Intermediate Hamiltonians for a Coulomb potential with delayed screening in two dimensions

In the continuum in two dimensions, H = −½∇² + V(r) in atomic units, with V(r) = −(1/r + 0.4)e^(−0.4r). Bound the lowest level E with |m| = 1, by splitting off a solvable Coulomb Hamiltonian H₀ and projecting the rest on N functions. Errors, in brackets, are relative to the binding energy.

Bounds are rounded outwards (lower ones down, upper ones up), and the Sturmians' κ and Z in the safe direction. Errors come from the printed numbers.

Write H = H₀ + W with W > 0. By Cauchy–Schwarz, W ≥ Σ|i⟩(B⁻¹)ᵢⱼ⟨j| for any N functions, where Bᵢⱼ = ⟨i|1/W|j⟩. Bazley takes H₀'s lowest eigenstates, so the levels are bounded below by those of an N×N matrix, but capped at the first level of H₀ that is left out. Ritz's upper bound uses ⟨i|W|j⟩ in place of B⁻¹. Integrals and eigenvalues are enclosed in interval arithmetic, and errors are measured from the middle of a validated node count's interval. The tables give that matrix's lowest eigenvalue, the cap, and the resulting bounds.

For |m| = 1, −0.121037011 < E < −0.121037010. The base potential −1.05/r leaves W = 1.05/r + (−1/r − 0.4)e^(−0.4r). H₀'s levels begin −0.245, −0.0882 and −0.045, and its first two reduced radial functions are r^(3/2) e^(−7r/10) and (1 − 7r/25)r^(3/2) e^(−21r/50). In the first, ⟨1/W⟩ ≈ 8.091174, whose inverse 0.123591 replaces ⟨W⟩ = 81389/656100 ≈ 0.124050. For N = 2, with normalized functions, B ≈ [[8.091174, −0.02493588], [−0.02493588, 9.952447]] and B⁻¹ ≈ [[0.1235924, 0.0003096611], [0.0003096611, 0.1004786]].
N | matrix's lowest | cap | lower | Ritz
1 | −0.121409 | −0.0882 | −0.12141 (0.31%) | −0.120950 (0.072%)
2 | −0.121408 | −0.045 | −0.12141 (0.31%) | −0.120950 (0.072%)
3 | −0.121407 | −49/1800 | −0.12141 (0.31%) | −0.120954 (0.069%)
4 | −0.121405 | −441/24200 | −0.12141 (0.31%) | −0.120957 (0.066%)
6 | −0.121404 | −0.0098 | −0.12141 (0.31%) | −0.120959 (0.064%)

Bound Coulomb states are not complete, but the Sturmians Sₙ, which are r^(3/2) e^(−κr) times Laguerre polynomials orthonormal in the weight 1/r, are. With a base −Z/r, they make H₀ + ½κ² diagonal, with entries κ(n + 1.5) − Z for n = 0, 1, …. Projecting W on Sₙ/r then proves E ≥ −½κ² if that diagonal plus B⁻¹ is positive, and no omitted entry is negative. Any Z ≥ 1 keeps W positive, and Z is taken about as large as the omitted entries allow. The Ritz column uses its own κ, at which −½κ² is its result. For N = 1, κ = 0.4996 and Z = 1.24 give the entries −0.4906 and 0.009, and B⁻¹ ≈ 0.490646 lifts the first to 0.000046. For N = 2, κ = 0.4923 and Z = 1.72 give the entries −0.98155, −0.48925 and 0.00305. Then B ≈ [[0.99097388, 0.17979288], [0.17979288, 0.88193154]], and the sum [[0.06631563, −0.2136206], [−0.2136206, 0.6881741]] has determinant 2.9×10⁻⁶.
N | κ | Z | lower | Sturmian Ritz | time
1 | 0.4996 | 1.24 | −0.1249 (3.2%) | −0.073 (40%) | 0.1 s
2 | 0.4923 | 1.72 | −0.12118 (0.12%) | −0.1167 (3.6%) | 0.2 s
3 | 0.492038 | 2.2 | −0.121051 (0.012%) | −0.12073 (0.25%) | 0.4 s
4 | 0.492021 | 2.7 | −0.1210424 (0.0045%) | −0.121022 (0.012%) | 0.6 s
6 | 0.492012 | 3.6 | −0.12103791 (0.00074%) | −0.1210300 (0.0058%) | 0.9 s
From below, two Sturmians beat the best result with six bound states.